A relativistic kinetic energy with a linear-plus-quadratic potential in two dimensions

(a) A particle in two dimensions has H = √(p² + M²) + V with M = 1 and V = r²/4 + r (ħ = c = 1). Enclose its lowest energy E₀ with angular momentum ℓ = 1.
(b) As in (a), with ℓ = 2.
(c) As in (a), with ℓ = 3.

Bounds are rounded outwards (lower ones down, upper ones up). Gaps and percentages come from the rounded numbers as printed.

(a) Writing ψ = re^(iθ)f(r) makes f a radial function in 4 dimensions, on which |p| acts as it does there. As e^(−t|p|) preserves positivity, Barta's |p| ≥ (|p|φ)/φ holds for φ > 0. On the Poisson kernel b(b² + r²)^(−5/2), and on its integral over b, |p| acts as −∂/∂b. By Cauchy–Schwarz, √(p² + M²) ≥ k|p| + M√(1 − k²) for 0 ≤ k ≤ 1.

φ = (9/16 + r²)^(−3/2) gives |p| ≥ (9/4)/(9/16 + r²). With k = 4/5 and U = V + (4/5)((9/4)/(9/16 + r²)),
  (16r² + 9)(U − 12/5) = 4r⁴ + 16r³ − 723r²/20 + 9r + 36/5 = (r − 1)²(4r² + 24r + 27/5) + (49/20)(r − 6/7)² ≥ 0
so E₀ ≥ 12/5 + 3/5 = 3.

φ = (25/16 + r²)^(−5/2) gives |p| ≥ (5 − 4r²/5)/(25/16 + r²). With k = 4/5 and U = V + (4/5)((5 − 4r²/5)/(25/16 + r²)),
  (16r² + 25)(U − 64/25) = 4r⁴ + 16r³ − 899r²/20 + 25r = 4r²(r − 1)² + 24r(r − 979/960)² + 1559r/38400 ≥ 0
so E₀ ≥ 64/25 + 3/5 = 79/25 = 3.16.

Upper bound. The state f = e^(−a²r²/2) has ⟨H⟩ ≤ √(2a² + 1) + 1/(2a²) + 3√π/(4a), by concavity of the root. That is least near a = 1.30, and a = 4/3 gives E₀ ≤ √41/3 + 9/32 + 9√π/16 < 3.413.

So 3.160 ≤ E₀ ≤ 3.413, a gap of 11% of the height above M + min V (2.33). Numerically (uncertified) E₀ ≈ 3.3284. On the same scale the lower bounds 3.000 and 3.160 miss it by 14% and 7.2%, and the upper by 3.6%.

(b) Writing ψ = r²e^(2iθ)f(r) makes f a radial function in 6 dimensions, on which |p| acts as it does there. On the Poisson kernel b(b² + r²)^(−7/2), and on its integral over b, |p| acts as −∂/∂b.

φ = (16/9 + r²)^(−5/2) gives |p| ≥ (20/3)/(16/9 + r²). With k = 12/13 and U = V + (12/13)((20/3)/(16/9 + r²)),
  (9r² + 16)(U − 86/25) = 9r⁴/4 + 9r³ − 674r²/25 + 16r + 112/325 = r(r − 11/10)²(9r/4 + 279/20) + (403/400)(r − 1/2)² + 16r/125 + 1929/20800 ≥ 0
so E₀ ≥ 86/25 + 5/13 = 1243/325 > 3.82.

Upper bound. The state f = e^(−a²r²/2) has ⟨H⟩ ≤ √(3a² + 1) + 3/(4a²) + 15√π/(16a), by concavity of the root. That is least near a = 1.33, and a = 4/3 gives E₀ ≤ √57/3 + 27/64 + 45√π/64 < 4.19.

So 3.82 ≤ E₀ ≤ 4.19, a gap of 12% of the height above M + min V (3.10). Numerically (uncertified) E₀ ≈ 4.103. On the same scale the lower bound misses it by 9.1%, and the upper by 2.8%.

(c) Writing ψ = r³e^(3iθ)f(r) makes f a radial function in 8 dimensions, on which |p| acts as it does there. On the Poisson kernel b(b² + r²)^(−9/2), and on its integral over b, |p| acts as −∂/∂b.

φ = (9/4 + r²)^(−7/2) gives |p| ≥ (21/2)/(9/4 + r²). With k = 12/13 and U = V + (12/13)((21/2)/(9/4 + r²)),
  (4r² + 9)(U − 25/6) = r⁴ + 4r³ − 173r²/12 + 9r + 33/26 = r(r − 5/4)²(r + 13/2) + (13/48)(r − 111/52)² + 9/256 ≥ 0
so E₀ ≥ 25/6 + 5/13 = 355/78 > 4.551.

φ = (729/256 + r²)^(−9/2) gives |p| ≥ (27/2 − 16r²/27)/(729/256 + r²). With k = 12/13 and U = V + (12/13)((27/2 − 16r²/27)/(729/256 + r²)),
  (256r² + 729)(U − 17/4) = 64r⁴ + 256r³ − 489427r²/468 + 729r + 4779/52 = r(r − 11/8)²(64r + 432) + (19773/944)(r − 354/169)² + 29803r²/110448 ≥ 0
so E₀ ≥ 17/4 + 5/13 = 241/52 > 4.634.

Upper bound. The state f = e^(−a²r²/2) has ⟨H⟩ ≤ √(4a² + 1) + 1/a² + 35√π/(32a), by concavity of the root. That is least near a = 1.35, and a = 3/2 gives E₀ ≤ √10 + 4/9 + 35√π/48 < 4.900.

So 4.634 ≤ E₀ ≤ 4.900, a gap of 7.0% of the height above M + min V (3.79). Numerically (uncertified) E₀ ≈ 4.7857. On the same scale the lower bounds 4.551 and 4.634 miss it by 6.2% and 4.0%, and the upper by 3.0%.